Testing eleven moments of four fermion modes

The c are fermion operators, and n = c†c. Does any state have these means?
  (a) ⟨n₂⟩ = 0.68, ⟨n₃⟩ = 0.2, ⟨n₄⟩ = 0.8, ⟨n₂n₃⟩ = 0.04, ⟨n₂n₄⟩ = 0.64, ⟨n₃n₄⟩ = 0, ⟨c†₃c₄⟩ = 0.32, ⟨n₂c†₃c₄⟩ = 0.16, ⟨n₃c†₁c₂⟩ = 0.02, ⟨n₃c†₂c₄⟩ = 0.1, ⟨c†₁c†₄c₃c₂⟩ = −0.28
  (b) ⟨n₂⟩ = 0.6, ⟨n₃⟩ = 0.25, ⟨n₄⟩ = 0.5, ⟨n₂n₃⟩ = 0.15, ⟨n₂n₄⟩ = 0.05, ⟨n₃n₄⟩ = 0.05, ⟨c†₃c₄⟩ = 0.25, ⟨n₂c†₃c₄⟩ = 0.15, ⟨n₃c†₁c₂⟩ = −0.25, ⟨n₃c†₂c₄⟩ = −0.35, ⟨c†₁c†₄c₃c₂⟩ = −0.1
  (c) ⟨n₂⟩ = 0.65, ⟨n₃⟩ = 0.3, ⟨n₄⟩ = 0.4, ⟨n₂n₃⟩ = 0.3, ⟨n₂n₄⟩ = 0.2, ⟨n₃n₄⟩ = 0.05, ⟨c†₃c₄⟩ = 0.05, ⟨n₂c†₃c₄⟩ = 0, ⟨n₃c†₁c₂⟩ = 0.2, ⟨n₃c†₂c₄⟩ = 0.4, ⟨c†₁c†₄c₃c₂⟩ = −0.2
  (d) ⟨n₂⟩ = 0.55, ⟨n₃⟩ = 0.9, ⟨n₄⟩ = 0.05, ⟨n₂n₃⟩ = 0.45, ⟨n₂n₄⟩ = 0.05, ⟨n₃n₄⟩ = 0, ⟨c†₃c₄⟩ = −0.15, ⟨n₂c†₃c₄⟩ = −0.15, ⟨n₃c†₁c₂⟩ = 0.45, ⟨n₃c†₂c₄⟩ = 0, ⟨c†₁c†₄c₃c₂⟩ = 0

(a) For A = x₁·n₂c₁ + x₂·n₂c₄ + x₃·n₃c₂ + x₄·c†₄c₃c₂ with real x, every state has ⟨A†A + AA†⟩ = xᵀMx ≥ 0 (the T2 condition). Here Mᵢⱼ is the real part of ⟨Oᵢ†Oⱼ + OⱼOᵢ†⟩, for the operators O in A. The given means are real, so the adjoint of each operator has the same mean:
  M₁₁ = ⟨n₂⟩; M₁₂ = 0; M₁₃ = −⟨n₃c†₁c₂⟩; M₁₄ = −⟨c†₁c†₄c₃c₂⟩
  M₂₂ = ⟨n₂⟩; M₂₃ = −⟨n₃c†₂c₄⟩; M₂₄ = 0
  M₃₃ = ⟨n₃⟩; M₃₄ = ⟨c†₃c₄⟩ − ⟨n₂c†₃c₄⟩
  M₄₄ = ⟨n₄⟩ + ⟨n₂n₃⟩ − ⟨n₂n₄⟩ − ⟨n₃n₄⟩
With the given numbers, M = [[0.68, 0, −0.02, 0.28], [0, 0.68, −0.1, 0], [−0.02, −0.1, 0.2, 0.16], [0.28, 0, 0.16, 0.2]]. No principal 2 × 2 minor is negative. Completing squares,
  50xᵀMx = (1/34)(34x₂ − 5x₃)² + (2/5)(7x₁ + 4x₃ + 5x₄)² + (1/360)(72x₁ − 61x₃)² − (9145/1224)x₃².

The squared forms are independent, so a negative coefficient makes xᵀMx negative for some x, and no state has these means. For example, A = n₂c₁ + n₃c₂ − 2c†₄c₃c₂ demands ⟨n₂⟩ + ⟨n₃⟩ + 4⟨n₄⟩ − 4⟨c†₃c₄⟩ + 4⟨n₂n₃⟩ − 4⟨n₂n₄⟩ − 4⟨n₃n₄⟩ + 4⟨n₂c†₃c₄⟩ − 2⟨n₃c†₁c₂⟩ + 4⟨c†₁c†₄c₃c₂⟩ ≥ 0, but 0.68 + 0.2 + 4·0.8 − 4·0.32 + 4·0.04 − 4·0.64 + 4·0.16 − 2·0.02 + 4·(−0.28) = −0.12.

(b) With the given numbers, M = [[0.6, 0, 0.25, 0.1], [0, 0.6, 0.35, 0], [0.25, 0.35, 0.25, 0.1], [0.1, 0, 0.1, 0.55]]. Completing squares,
  20xᵀMx = (1/12)(12x₂ + 7x₃)² + (1/132)(60x₁ + 11x₃ + 24x₄)² + (1/803)(−98x₁ + 73x₄)² − (1988/73)x₁².

No state has these means: A = n₂c₁ + n₂c₄ − 2n₃c₂ demands 2⟨n₂⟩ + 4⟨n₃⟩ + 4⟨n₃c†₁c₂⟩ + 4⟨n₃c†₂c₄⟩ ≥ 0, but 2·0.6 + 4·0.25 + 4·(−0.25) + 4·(−0.35) = −0.2.

(c) With the given numbers, M = [[0.65, 0, −0.2, 0.2], [0, 0.65, −0.4, 0], [−0.2, −0.4, 0.3, 0.05], [0.2, 0, 0.05, 0.45]]. Completing squares,
  20xᵀMx = (1/13)(13x₂ − 8x₃)² + (1/9)(4x₁ + x₃ + 9x₄)² + (1/909)(101x₁ − 40x₃)² − (1043/1313)x₃².

No state has these means: A = n₂c₁ + n₂c₄ + 2n₃c₂ − c†₄c₃c₂ demands 2⟨n₂⟩ + 4⟨n₃⟩ + ⟨n₄⟩ − 4⟨c†₃c₄⟩ + ⟨n₂n₃⟩ − ⟨n₂n₄⟩ − ⟨n₃n₄⟩ + 4⟨n₂c†₃c₄⟩ − 4⟨n₃c†₁c₂⟩ − 4⟨n₃c†₂c₄⟩ + 2⟨c†₁c†₄c₃c₂⟩ ≥ 0, but 2·0.65 + 4·0.3 + 0.4 − 4·0.05 + 0.3 − 0.2 − 0.05 − 4·0.2 − 4·0.4 + 2·(−0.2) = −0.05.

(d) With the given numbers, M = [[0.55, 0, −0.45, 0], [0, 0.55, 0, 0], [−0.45, 0, 0.9, 0], [0, 0, 0, 0.45]]. Completing squares,
  20xᵀMx = 11x₂² + 9x₄² + (9/2)(−x₁ + 2x₃)² + (13/2)x₁².

No square has a negative coefficient, which proves nothing by itself. But the means are those of |1100⟩ + 3|1010⟩ + 3|0110⟩ − |0101⟩ (created in the order of the modes), of squared norm 20.